Covering a molecule with small reduced density matrices: 6 electrons in 7 orbitals of the cation N[C+]=C1NCN1

The cation C₃H₆N₃⁺ (SMILES N[C+]=C1NCN1, with its heavy atoms numbered from the left). Bond lengths in Å: N1–C2 1.27; C2–C3 1.37. We keep 6 electrons in 7 localized RHF/6-31G orbitals, and freeze the other 38. Filled in the mean field: 1 = π(N1–C2), 2 = sp(N4), 3 = π(C2–C3). Empty: 4 = π*(N1–C2), 5 = π*(C2–C3), 6 = outer sp(C2), 7 = outer sp(N4). Outer orbitals lie beyond the valence shells.

H = Σ h_pq E_pq + ½ Σ (pq|rs)(E_pq E_rs − δ_qr E_ps), where E_pq = a_p†a_q + b_p†b_q, and a and b annihilate up and down electrons. Our bounds are for this finite model, defined by these rounded integrals, with h_pq = h_qp, (pq|rs) = (qp|rs) = (rs|pq) and all others zero. Repulsion integrals under 15 were replaced by their mean field. All energies are in millihartree.
h11 = −2286, h22 = −2120, h33 = −2283, h44 = −2084, h55 = −1784, h66 = −1243, h77 = −952, h12 = 4, h13 = −4, h14 = 113, h23 = 67, h25 = −17, h26 = 32, h27 = 131, h35 = −83, h36 = 229, h37 = −17, h45 = −7, h47 = −13, h56 = 53, h57 = −37, h67 = 91
(11|11) = 554, (11|22) = 168, (11|33) = 341, (11|44) = 470, (11|55) = 250, (11|66) = 317, (11|77) = 169, (22|22) = 632, (22|33) = 232, (22|44) = 202, (22|55) = 357, (22|66) = 208, (22|77) = 532, (33|33) = 529, (33|44) = 464, (33|55) = 392, (33|66) = 459, (33|77) = 220, (44|44) = 561, (44|55) = 331, (44|66) = 417, (44|77) = 197, (55|55) = 479, (55|66) = 316, (55|77) = 315, (66|66) = 449, (66|77) = 201, (77|77) = 487
(14|14) = 123, (25|25) = 61, (27|27) = 107, (34|34) = 30, (35|35) = 96, (36|36) = 83, (56|56) = 33, (57|57) = 30, (67|67) = 21
(11|14) = 90, (11|25) = 24, (11|35) = 58, (11|36) = −46, (11|56) = −32, (11|67) = −28, (22|14) = −24, (22|25) = −107, (22|26) = −32, (22|27) = −131, (22|35) = −57, (22|36) = −18, (22|56) = 27, (22|57) = 67, (22|67) = 69, (33|14) = −84, (33|25) = 49, (33|35) = 82, (33|36) = −100, (33|37) = 17, (33|56) = −59, (33|67) = −43, (44|14) = −45, (44|25) = 37, (44|35) = 87, (44|36) = −100, (44|56) = −62, (44|67) = −39, (55|14) = −53, (55|23) = −21, (55|25) = 41, (55|27) = −51, (55|35) = −52, (55|36) = −60, (55|37) = 21, (55|57) = −16, (66|14) = −68, (66|25) = 30, (66|35) = 95, (66|36) = −72, (66|56) = −51, (66|67) = −43, (77|14) = −20, (77|25) = −85, (77|26) = −24, (77|27) = −92, (77|35) = −44, (77|36) = −15, (77|56) = 20, (77|57) = 53, (77|67) = 60
(13|34) = −15, (14|35) = −21, (14|36) = 34, (14|56) = 20, (23|35) = 22, (25|27) = 43, (25|57) = −35, (25|67) = −27, (26|27) = 23, (27|57) = −40, (27|67) = −19, (35|36) = −37, (35|56) = −40, (35|67) = −20, (36|56) = 43

We want to raise a lower bound on the energy E of the lowest singlet by treating small clusters of orbitals exactly. Which clusters should they be, and how much does it matter that they agree where they overlap? The variational 2-RDM (two-electron reduced density matrix) lower bound, or bootstrap, is a semidefinite program. Its unknowns are the one- and two-body moments (expectation values), and it minimizes ⟨H⟩ under conditions that the true state meets. The moments that it finds, the minimizer, need not be those of any state. They can be taken real, and averaged over spin rotations. We start with the sum rules ⟨N⟩ = 6, ⟨E_pq N⟩ = 6⟨E_pq⟩ and ⟨S²⟩ = 0, and with ⟨O†O⟩ ≥ 0 for every O that removes two electrons (the P condition), adds two (Q) or moves one (G). At each step we try several further conditions, and keep the cheapest that gains at least two thirds as much as the best.

For orbital 1, say, α1 = a1†a1, β1 = b1†b1, α1′ = 1 − α1, n1 = E11, and m1 = 2 − n1. A configuration lists the number of electrons in each orbital. The upper bound comes from a truncated configuration-interaction (CI) trial state, here multireference CISD (up to two electrons moved from 2220000 or 0222000), at −8747.658. Its main configurations, with their weights rounded down, are 2220000 95.2%, 0222000 1.6%, 2200200 1.0%, 1221000 0.28%, 2020200 0.22%, 2020002 0.21%. We build several such states with the help of full CI, which is affordable here, and pick one with a small error. Full CI also guides the search, by showing how much is left to gain. Numbers are computed in floating point unless they are called proved. Proved bounds are rounded outwards. Unproved energies and gains can be off by 1 in their last digit, as we round them so that they add up. Working uses the printed numbers, an expectation value given without working uses the unrounded moments, and a 0 may be a small number rounded.

Step 1. P, Q and G give −8751.861, which leaves a gap of 4.203. We show a few of the moments, rounded, in units of 10⁻⁴. We mostly pick ones that differ a lot from the trial state's, or that a test below depends on.
moment | meaning | trial state | minimizer
m1n4 | holes in π(N1–C2) times electrons in π*(N1–C2) | 743 | 825
m2m3 | holes in sp(N4) times holes in π(C2–C3) | 1 | 180
m2n5 | holes in sp(N4) times electrons in π*(C2–C3) | 127 | 271
m2n7 | holes in sp(N4) times electrons in outer sp(N4) | 125 | 163
m3n4 | holes in π(C2–C3) times electrons in π*(N1–C2) | 125 | 378
n4n5 | electrons in π*(N1–C2) times electrons in π*(C2–C3) | 26 | 218
E53² | a pair from π(C2–C3) to π*(C2–C3) | −2052 | −2369
Against the trial state, the minimizer changes the terms of H that move no electrons by +7.23. Among the others, it saves most on moving a pair from π(C2–C3) to π*(C2–C3) (−3.04), then a pair from sp(N4) to outer sp(N4) (−1.55), then a pair from sp(N4) to π*(C2–C3) (−1.31).
With K = n4 + n5 + n6 + n7 electrons excited, ⟨K(K − 1)⟩/⟨K⟩ would be 1 for double excitations alone. It is 0.99 in the trial state and 1.69 in the minimizer, whose excitations come in larger bunches.

Erdahl's T1 condition is ⟨O†O + OO†⟩ ≥ 0 for any sum O of products of three annihilators. The three-body terms cancel. T2 is like T1, but for products of a creator followed by two annihilators. The negative eigenvalues of the whole T1 matrix, over spin orbitals, add up to −1532 in those units, with most weight on products of the orbitals 127 (13%), 345 (13%), 257 (10%) and 134 (10%). Those of T2 add up to −5630, led by 1†35 (6%), 5†14 (5%), 3†27 (4%) and 4†14 (3%).

To find the numbered tests, we scan thousands of simple inequalities at the minimizer, and pick a few that it breaks, favouring short ones with a large estimated gain.

(1) This tests the amplitude for moving a pair from π(N1–C2) to π*(N1–C2) with the T2 operators u = b5†a1a4, v = b4†a1a5 and w = b1†a4a5, writing (u,v) for ⟨u†v + vu†⟩.
(u,u) = ⟨α1α4β5′ + α1′α4′β5⟩ = ⟨α4 − α1′α4 + α1′β5 − α4β5⟩ = 249 − 221 + 17 − 56 = −11, which is already impossible
(v,v) = ⟨α1β4′α5 + α1′β4α5′⟩ = ⟨α5 + α1′β4 − α1′α5 − β4α5⟩ = 211 + 191 − 15 − 56 = 331
(w,w) = ⟨β1′α4α5 + β1α4′α5′⟩ = ⟨1 − β1′ − α4 − α5 + β1′α4 + β1′α5 + α4α5⟩ = 10000 − 221 − 249 − 211 + 191 + 17 + 53 = 9580
(u,v) = ⟨−a5†b5†b4a4⟩ = −69
(u,w) = ⟨a5†b5†b1a1⟩ = −8
(v,w) = ⟨−a4†b4†b1a1⟩ = 1337
For O = 18u + 7v − w, (O,O) = 324(−11) + 49(331) + 9580 + 252(−69) − 36(−8) − 14(1337) = −13583, which is impossible. The trial state gives 2605.

(2) X = β5 + β7 − α2′ takes integer values, so X(X − 1) ≥ 0.
⟨½X(X − 1)⟩ = ⟨α2′ − α2′β5 − α2′β7 + β5β7⟩ = 84 − 68 − 41 + 8 = −17, which is impossible. The trial state gives 1.7.

We can ask that a few orbitals have a positive reduced density matrix, with only the electron numbers and spins that the other orbitals can complete. Its higher moments are new unknowns, shared with any other condition on those orbitals.
A condition's cost is its number of Lagrange multipliers: one for an equation or inequality, and r(r + 1)/2 for each spin block with r rows, which makes 3724 for P, Q and G. Its least eigenvalue is that of its matrix at the current minimizer, in the moments' units, with a row for each distinct product of operators. Its gain is the rise in the bound when we add it and solve again. A density matrix has a row for each allowed state. Higher moments are chosen to make the least eigenvalue as large as possible, even where kept conditions share them.
We rank the small sets of orbitals by an estimate of their gain, and try the leading ones and a few others.
condition | cost | least eigenvalue | gain
density matrix of {1,3,4} | 105 | −2.7 | 0.647
density matrix of {1,4,5} | 105 | −4.0 | 0.465
density matrix of {1,6,7} | 105 | −0.29 | 0.002
density matrix of {2,3,7} | 105 | −2.4 | 0.280
density matrix of {2,5,7} | 105 | −1.5 | 0.588
We keep the density matrix of {1,3,4}, and the gap falls to 3.556.

T2′ extends T2 by letting each of its two squares add its own single annihilators, on any of the same orbitals, to O. Braces limit O to some orbitals. Doublet or quartet limits O to that spin. Occupation probabilities are only the diagonal of a density matrix: each pattern of up and down electrons on the orbitals gets a nonnegative probability. Three-positivity is ⟨O†O⟩ ≥ 0 for every O with terms of degree one and three, with the three-body moments as new unknowns.
How much of that density matrix was needed? Each of these follows from it, and is tried in its place.
condition | cost | least eigenvalue | gain | part of its gain
occupation probabilities of {1,3,4} | 36 | −0.97 | 0.140 | 22%
T1 on {1,3,4} | 37 | −27 | 0.309 | 48%
quartet T2 on {1,3,4} | 45 | −11 | 0.102 | 16%
density matrices of {1,3}, {1,4} and {3,4} | 45 | −2.4 | 0.012 | 2%
T2′ on {1,3,4} | 606 | −33 | 0.316 | 49%
T1 on {1,3,4} plus T2′ on {1,3,4} | 643 | – | 0.407 | 63%
three-positivity on {1,3,4} | 1094 | −49 | 0.644 | over 99%

Step 2.
moment | meaning | trial state | minimizer
m1n4 | holes in π(N1–C2) times electrons in π*(N1–C2) | 743 | 802
m1n6 | holes in π(N1–C2) times electrons in outer sp(C2) | 17 | 60
m2m3 | holes in sp(N4) times holes in π(C2–C3) | 1 | 160
m2n4 | holes in sp(N4) times electrons in π*(N1–C2) | 5 | 184
E53² | a pair from π(C2–C3) to π*(C2–C3) | −2052 | −2291
⟨K(K − 1)⟩/⟨K⟩ is 1.61, against 0.99 in the trial state.

(3) X = α4 + β6 − α1′ takes integer values, so X(X − 1) ≥ 0.
⟨½X(X − 1)⟩ = ⟨α1′ − α1′α4 − α1′β6 + α4β6⟩ = 216 − 216 − 15 + 8 = −7, which is impossible. The trial state gives 0.1.

(4) This tests the amplitude for moving a pair from sp(N4) to π(C2–C3) with the T2 operators u = b3†a2a7 and v = b2†a3a7.
(u,u) = ⟨α2β3′α7 + α2′β3α7′⟩ = ⟨α2′ − α2′β3′ − α2′α7 + β3′α7⟩ = 84 − 41 − 39 + 7 = 11
(v,v) = ⟨β2′α3α7 + β2α3′α7′⟩ = ⟨α3′ − β2′α3′ + β2′α7 − α3′α7⟩ = 228 − 41 + 39 − 11 = 215
(u,v) = ⟨−a3†b3†b2a2⟩ = −66
For O = 3u + v, (O,O) = 9(11) + 215 + 6(−66) = −82, which is impossible. The trial state gives 226.

An independent density matrix keeps its higher moments to itself, which matters only if it has two or more orbitals in common with another.
condition | cost | least eigenvalue | gain if independent | gain
density matrix of {1,3,7} | 105 | 0.36 | 0.000 | 0.000
density matrix of {1,4,5} | 105 | −2.4 | 0.237 | 0.241
density matrix of {1,4,6} | 105 | −0.41 | 0.147 | 0.156
density matrix of {2,3,5} | 105 | −1.5 | – | 0.590
density matrix of {2,3,7} | 105 | −1.8 | – | 0.235
density matrix of {2,5,7} | 105 | −1.0 | – | 0.374
density matrix of {3,5,7} | 105 | −2.1 | – | 0.315
We keep the density matrix of {2,3,5}, and the gap falls to 2.966.

Step 3. The unit is now 10⁻⁵.
moment | meaning | trial state | minimizer
m1n4 | holes in π(N1–C2) times electrons in π*(N1–C2) | 7434 | 8014
m1n6 | holes in π(N1–C2) times electrons in outer sp(C2) | 174 | 498
m2m3 | holes in sp(N4) times holes in π(C2–C3) | 11 | 1228
m2n4 | holes in sp(N4) times electrons in π*(N1–C2) | 46 | 1252
E53² | a pair from π(C2–C3) to π*(C2–C3) | −20523 | −22311
⟨K(K − 1)⟩/⟨K⟩ is 1.47, against 0.99 in the trial state.

The negative eigenvalues of T1 add up to −8961, led by 127 (11%), 345 (9%), 257 (8%) and 134 (7%). Those of T2 add up to −37434, led by 1†35 (4%), 4†17 (3%), 3†34 (2%) and 1†25 (2%).

(5) This tests a diagonal element of T1 on π(N1–C2), π*(N1–C2) and outer sp(C2), with u = a1a4a6.
(u,u) = ⟨α1α4α6 + α1′α4′α6′⟩ = ⟨α1′ − α1′α4 − α1′α6 + α4α6⟩ = 2165 − 2161 − 126 + 93 = −29, which is impossible. The trial state gives 0.6.

condition | cost | least eigenvalue | gain if independent | gain
density matrix of {1,4,6} | 105 | −2.1 | 0.048 | 0.056
density matrix of {1,5,6} | 105 | 0.56 | – | 0.000
density matrix of {2,5,7} | 105 | −3.9 | 0.159 | 0.284
density matrix of {2,6,7} | 105 | −5.1 | – | 0.070
density matrix of {3,5,7} | 105 | −12 | 0.082 | 0.137
density matrix of {5,6,7} | 105 | −7.7 | – | 0.076
We keep the density matrix of {2,5,7}, and the gap falls to 2.682.

Step 4. The unit is now 10⁻⁴.
moment | meaning | trial state | minimizer
m1n7 | holes in π(N1–C2) times electrons in outer sp(N4) | 2 | 105
m2n4 | holes in sp(N4) times electrons in π*(N1–C2) | 5 | 103
m2n7 | holes in sp(N4) times electrons in outer sp(N4) | 125 | 145
E53 | an electron from π(C2–C3) to π*(C2–C3) | −610 | −634
E53² | a pair from π(C2–C3) to π*(C2–C3) | −2052 | −2203
Against the trial state, the minimizer changes the terms of H that move no electrons by +6.25. Among the others, it saves most on moving a pair from π(C2–C3) to π*(C2–C3) (−1.45), then an electron from π(C2–C3) to π*(C2–C3) (−1.18), then two electrons from π(N1–C2) and π(C2–C3) to π*(N1–C2) and outer sp(C2) (−0.76).
⟨K(K − 1)⟩/⟨K⟩ is 1.38, against 0.99 in the trial state.

(6) X = α1′ + α2′ − α7 takes integer values, so X(X − 1) ≥ 0.
⟨½X(X − 1)⟩ = ⟨α7 + α1′α2′ − α1′α7 − α2′α7⟩ = 37 + 17 − 26 − 37 = −9, which is impossible. The trial state gives 0.6.

condition | cost | least eigenvalue | gain if independent | gain
density matrix of {1,2,4} | 105 | −0.01 | 0.000 | 0.001
density matrix of {1,2,7} | 105 | −0.90 | 0.083 | 0.085
density matrix of {1,4,5} | 105 | −0.58 | 0.038 | 0.042
density matrix of {1,5,7} | 105 | −0.61 | 0.014 | 0.020
density matrix of {3,5,7} | 105 | −0.69 | 0.059 | 0.192
density matrix of {5,6,7} | 105 | −0.44 | 0.044 | 0.098
The last addition has raised the gain of the density matrix of {3,5,7} from 0.137 to 0.192. We keep the density matrix of {3,5,7}, and the gap falls to 2.490.

In one more step we solve with 5 conditions, but the one that we would keep narrows the gap by only 4%. We stop without it.

These four additions cost 420. Leaving out each addition in turn would lose 0.512, 0.493, 0.339 and 0.192. For comparison, P, Q and G would leave 2.065 with the density matrices of all triples at a cost of 3675, or 1.334 with all of T1 at a cost of 6958, or 0.606 with all of T2′ at a cost of 74781.

For the conditions that we kept, the Lagrange multipliers write H as a constant plus terms with nonnegative expectation values (a sum-of-squares certificate, too long to print). Rounding them and the trial state, checking in exact arithmetic and rounding the result outwards proves −8750.149 ≤ E ≤ −8747.658.
Evaluating the certificate in the trial state shows where the remaining gap is, rounded so as to add up: 0.298 in P, 0.314 in Q, 1.292 in G, 0.130 in the density matrix of {1,3,4}, 0.214 in the density matrix of {2,3,5}, 0.160 in the density matrix of {2,5,7} and 0.082 in the density matrix of {3,5,7}. Full CI gives −8748.227, so 0.569 of the gap is the trial state's own error.